One electron in FH₆¹⁴⁺, with neighbouring nuclei 0.5 bohr apart

Nuclei of charges 9, 1, 1, 1, 1, 1 and 1 are fixed with the last six 0.5 bohr from the first, along ±x, ±y and ±z. In atomic units and in the continuum, an electron has h = −∇²/2 − Σ Zₖ/rₖ. Bound its lowest level E.

Final and intermediate bounds are rounded outwards (lower ones down, upper ones up), with their coefficients rounded in the safe direction and distances between nuclei down. Gaps come from the printed bounds.

1. The united atom. With kinetic shares 3/5, 1/15, 1/15, 1/15, 1/15, 1/15, 1/15, h is an average of atoms of charge 15, so E ≥ −15²/2 = −112.5.

2. One function on each nucleus. With K = (κ² − ∇²)/2, each 1/rₖ is K/κ on e^(−κrₖ) and at most K/(2κ) on its K-orthogonal complement (Coulomb Sturmians). In K's inner product their normalized overlap is S = (1 + κd)e^(−κd) at distance d. So h's nth level is at least −κ²/2 if Σ Zₖ + λₙ ≤ 2κ, where λₙ is the nth largest eigenvalue of SₖₗZₗ.
At κ = 12.1, S is at most 0.0167 (d = 0.5), 0.0019 (d = 0.5√2) and 0.0001 (d = 1), and λ₁ is at most the largest row sum with the weights 1, 0.019, 0.019, 0.019, 0.019, 0.019, 0.019:
nucleus 1: 9 + 0.114·0.0167 ≤ 9.002
nuclei 2, 3, 4, 5, 6 and 7: 1 + (9·0.0167 + 0.076·0.0019 + 0.019·0.0001)/0.019 ≤ 8.919
As 15 + 9.002 ≤ 2·12.1, E ≥ −12.1²/2 ≥ −73.21.

3. A ball around each nucleus. For any vector field F, −∇² ≥ div F − F². Take F outward, of size Z(1 − x²) with x = r/a, in disjoint balls of radius a, and zero outside. In a ball that leaves the potential −W, with W ≤ Z²(1 − x²)²/2 + 2Zx/a + Σ Zₖ/(dₖ − ax), summed over the other nuclei at distances dₖ. That sum is convex, so it lies below its chord. The resulting quartic is convex for x ≥ 0.6, and below that x² − x⁴/2 ≥ 0.82x². Outside the balls the attraction is harmonic, so it peaks on a surface, where it's below W. Hence E ≥ −max W.
Nucleus 1, a = 0.325: the chord runs from 6/0.5 = 12 to 6/0.175 ≤ 34.29, so
W ≤ 52.5 + 77.68x − 81x² + 81x⁴/2 ≤ max(52.5 + 77.68²/(4·66.42), 89.68) = 89.68.
Nuclei 2, 3, 4, 5, 6 and 7, a = 0.175: the chord runs from 9/0.5 + 4/0.7071 + 1 ≤ 24.66 to 9/0.325 + 4/0.5321 + 1/0.825 ≤ 36.43, so
W ≤ 25.16 + 23.20x − x² + x⁴/2 ≤ max(25.16 + 0.6·23.20 − 0.36·0.82, 47.86) = 47.86.
So E ≥ −89.68.

4. A trial state. Put e^(−s) at nucleus 1, with s = 9r. Its kinetic energy is (1/2)·9², and its potential is 9·v(s), with v = 1/s − (1/s + 1)e^(−2s).
Charge 9 at the centre: v = 1.
Charge 6 at distance 0.5: s = 4.5 and v ≥ 0.22207.
So E ≤ (1/2)·9² − 9·(9 + 6·0.22207) ≤ −52.49.

Result: −73.21 ≤ E ≤ −52.49. Relative to the trial state's total binding, 52.49, the gaps are 114% (united atom), 39.5% (Sturmians) and 70.9% (balls). The nuclei repel by 54/0.5 + 12/(0.5√2) + 3 ≥ 127.97, so the total is at least 54.76, above the −81/2 of separated nuclei.

Second case. Nuclei of charges 9, 1, 1, 1, 1, 1 and 1 are fixed with the last six 1.2 bohr from the first, along ±x, ±y and ±z.

1. The united atom. As in the last case.

2. A ball around each nucleus.
Nucleus 1, a = 0.78: the chord runs from 6/1.2 = 5 to 6/0.42 ≤ 14.29, so
W ≤ 45.5 + 32.37x − 81x² + 81x⁴/2 ≤ max(45.5 + 32.37²/(4·66.42), 37.37) ≤ 49.45.
Nuclei 2, 3, 4, 5, 6 and 7, a = 0.42: the chord runs from 9/1.2 + 4/1.697 + 1/2.4 ≤ 10.28 to 9/0.78 + 4/1.277 + 1/1.98 ≤ 15.18, so
W ≤ 10.78 + 9.662x − x² + x⁴/2 ≤ max(10.78 + 0.6·9.662 − 0.36·0.82, 19.942) ≤ 19.95.
So E ≥ −49.45.

3. A trial state. Put e^(−s) at nucleus 1, with s = 9r. Its kinetic energy is (1/2)·9², and its potential is 9·v(s), with v = 1/s − (1/s + 1)e^(−2s).
Charge 9 at the centre: v = 1.
Charge 6 at distance 1.2: s = 10.8 and v ≥ 0.092592.
So E ≤ (1/2)·9² − 9·(9 + 6·0.092592) ≤ −45.49.

Result: −49.45 ≤ E ≤ −45.49. Relative to the trial state's total binding, 45.49, the gaps are 147% (united atom) and 8.7% (balls). The nuclei repel by 54/1.2 + 12/(1.2√2) + 3/2.4 ≥ 53.32, so the total is at least 3.87, above the −81/2 of separated nuclei.

Third case. Nuclei of charges 9, 1, 1, 1, 1, 1 and 1 are fixed with the last six 1.65 bohr from the first, along ±x, ±y and ±z.

1. The united atom. As in the last case.

2. A ball around each nucleus.
Nucleus 1, a = 1.0725: the chord runs from 6/1.65 ≤ 3.637 to 6/0.5775 ≤ 10.39, so
W ≤ 44.137 + 23.54x − 81x² + 81x⁴/2 ≤ max(44.137 + 23.54²/(4·66.42), 27.177) ≤ 46.23.
Nuclei 2, 3, 4, 5, 6 and 7, a = 0.5775: the chord runs from 9/1.65 + 4/2.333 + 1/3.3 ≤ 7.473 to 9/1.0725 + 4/1.7555 + 1/2.7225 ≤ 11.04, so
W ≤ 7.973 + 7.031x − x² + x⁴/2 ≤ max(7.973 + 0.6·7.031 − 0.36·0.82, 14.504) ≤ 14.51.
So E ≥ −46.23.

3. A trial state. Put e^(−s) at nucleus 1, with s = 9r. Its kinetic energy is (1/2)·9², and its potential is 9·v(s), with v = 1/s − (1/s + 1)e^(−2s).
Charge 9 at the centre: v = 1.
Charge 6 at distance 1.65: s = 14.85 and v ≥ 0.067340.
So E ≤ (1/2)·9² − 9·(9 + 6·0.067340) ≤ −44.13.

Result: −46.23 ≤ E ≤ −44.13. Relative to the trial state's total binding, 44.13, the gaps are 155% (united atom) and 4.8% (balls). The nuclei repel by 54/1.65 + 12/(1.65√2) + 3/3.3 ≥ 38.77, so the total is at least −7.46, above the −81/2 of separated nuclei.